Certifying the spin gap of an acyclic C₉H₁₁ non-Kekulé triradical in the Pariser–Parr–Pople model

The molecule is C₉H₁₁, with the SMILES [CH2]C(=C)C(=C)C=C([CH2])[CH2]. Its nine carbons, numbered in that order, have one π orbital each, and the eight bonds are 1–2–3, 4–5, 6–7–8, 2–4, 4–6 and 7–9. The Hamiltonian is H = −t Σ hᵢⱼ + U Σ nᵢ↑nᵢ↓ + Σ Vᵢⱼ(nᵢ − 1)(nⱼ − 1), where hᵢⱼ = Σσ (c†ᵢσ cⱼσ + h.c.) hops along a bond. Here t = 2.4 eV and U = 11.26 eV. The geometry is idealized as flat, with bonds of 1.4 Å and 120° angles; 1–2–4–5, 2–4–6–7 and 4–6–7–9 are trans. The last sum has each pair of atoms once. At r Å apart, Vᵢⱼ is Ohno's form U/√(1 + (Ur/14.4)²) rounded to 0.01 eV, which at the shortest distances gives 7.59 eV at 1.40 Å, 5.25 eV at 2.425 Å and 4.68 eV at 2.80 Å.

For nine π electrons in this finite lattice model, E(S) is the lowest energy with total spin S. Which spin lies lowest, and by how much?

Bounds are rounded outwards (lower ones down, upper ones up). Gaps and ratios come from the rounded numbers.

The Hückel levels are ±5.081, ±3.935, ±2.186 and 0 (three times) eV, so nine free electrons leave an open shell, with three in the three orbitals at 0 eV. That level is spanned by |1⟩ − |3⟩, |5⟩ − |6⟩ + |8⟩ and |5⟩ − |6⟩ + |9⟩. Atoms 2, 5, 6, 8 and 9 form one sublattice, against four in the other, so Ovchinnikov's rule suggests S = 1/2. The table has the first four of the five possible spins.

S | multiplets | free electrons | E(S) ≤ (numerical eigenvector)
1/2 | 8,820 | −22.40 | −15.993
3/2 | 5,760 | −22.40 | −15.921
5/2 | 1,215 | −18.03 | −12.813
7/2 | 80 | −10.16 | −6.983

The trial states suggest Δ = E(3/2) − E(1/2) ≈ 0.072 eV, but a positive lower bound on Δ needs a lower bound on E(3/2) above −15.993 eV. We minimize ⟨H⟩ over moments for which ⟨A†B⟩ is a positive semidefinite matrix, and verify the dual solution in interval arithmetic. The sector enters as ⟨A†Z⟩ = 0 for Z = Σnᵢ − 9 and the total Sᶻ − S and S⁺, which annihilate a multiplet's top state. Moments are averaged over particle–hole conjugation. Rung 0 draws A and B from 1, cᵢσ, nᵢ, nᵢ↑nᵢ↓, cᵢ↑cᵢ↓ and the spins Sᵢ, and each later rung adds a family, all together with adjoints, spin-rotated images and i ↔ j.

rung | added | moments | seconds | E(1/2) ≥ | E(3/2) ≥ | Δ ≥ | Δ ≤
0 | – | 306 and 306 | 0.3 | −22.405 | −22.405 | −6.412 | 6.484
1 | nᵢ↓cᵢ↑ on the 9 atoms | 414 and 414 | 0.4 | −19.131 | −18.324 | −2.331 | 3.210
2 | c†c and cc on all 36 pairs (the D, Q and G conditions) | 2808 and 2808 | 50 | −16.225 | −16.011 | −0.018 | 0.304
3 | Sᶻᵢcⱼ↑ + S⁻ᵢcⱼ↓ on the 8 bonds | 3022 and 3022 | 52 | −16.156 | −16.009 | −0.016 | 0.235
4 | nᵢcⱼ↑ on the 8 bonds | 3400 and 3400 | 74 | −16.119 | −16.001 | −0.008 | 0.198
5 | c†ⱼ↓cᵢ↑cᵢ↓ on the 8 bonds | 3922 and 3922 | 88 | −16.109 | −15.996 | −0.003 | 0.188

No rung proves Δ > 0: the last leaves 0.075 eV between the bounds on E(3/2), which is 1.0 times the expected gap. The differences of each rung's two lower bounds, 0.807, 0.214, 0.147, 0.118 and 0.113 eV from rung 1 on, are only estimates. At rung 1, a rotation-invariant mixture with only ⟨S²⟩ ≥ 15/4 has 225 moments and gives E(3/2) ≥ −19.184 eV, a loss of 0.860 eV. Keeping Sᶻ = 3/2 but dropping the condition on S⁺ gives −18.324 eV, with no loss at these digits.

Some uncertified moments at rung 5, beside the trial states', are:

moment | S = 1/2, optimum | S = 1/2, trial | S = 3/2, optimum | S = 3/2, trial
⟨Sᶻ₁⟩ | −0.101 | −0.102 | 0.279 | 0.281
⟨Sᶻ₂⟩ | 0.027 | 0.029 | −0.057 | −0.059
⟨Sᶻ₃⟩ | −0.099 | −0.101 | 0.277 | 0.278
⟨Sᶻ₄⟩ | −0.045 | −0.044 | −0.055 | −0.057
⟨Sᶻ₅⟩ | 0.147 | 0.139 | 0.215 | 0.213
⟨Sᶻ₆⟩ | 0.158 | 0.154 | 0.247 | 0.252
⟨Sᶻ₇⟩ | −0.063 | −0.063 | −0.089 | −0.091
⟨Sᶻ₈⟩ | 0.235 | 0.241 | 0.337 | 0.338
⟨h₁₂⟩ | 1.241 | 1.244 | 1.247 | 1.255
⟨h₂₃⟩ | 1.245 | 1.250 | 1.253 | 1.262
⟨h₂₄⟩ | 0.650 | 0.633 | 0.600 | 0.580
⟨h₄₅⟩ | 1.358 | 1.376 | 1.392 | 1.412
⟨h₄₆⟩ | 1.070 | 1.062 | 1.053 | 1.052
⟨h₆₇⟩ | 0.924 | 0.907 | 0.923 | 0.913
⟨h₇₈⟩ | 1.158 | 1.168 | 1.158 | 1.166
⟨h₇₉⟩ | 1.139 | 1.145 | 1.134 | 1.141
electrons per orbital at −3.935 | 1.943 | 1.944 | 1.940 | 1.940
electrons per orbital at −2.186 | 1.875 | 1.877 | 1.883 | 1.892
electrons per orbital at 0.000 | 1.000 | 1.000 | 1.000 | 1.000
electrons per orbital at 2.186 | 0.125 | 0.123 | 0.117 | 0.108
electrons per orbital at 3.935 | 0.057 | 0.056 | 0.060 | 0.060

For the plain Hubbard model on the same graph, in units of t, the first rungs give these lower bounds on Δ.

model | E(1/2) ≤ | E(3/2) ≤ | difference | rung 1 | rung 2
Hubbard, U = 1t | −7.639 | −7.627 | 0.012 | −0.046 | 0.002
Hubbard, U = 2t | −6.268 | −6.238 | 0.030 | −0.170 | −0.012
Hubbard, U = 4t | −4.355 | −4.310 | 0.045 | −0.405 | −0.093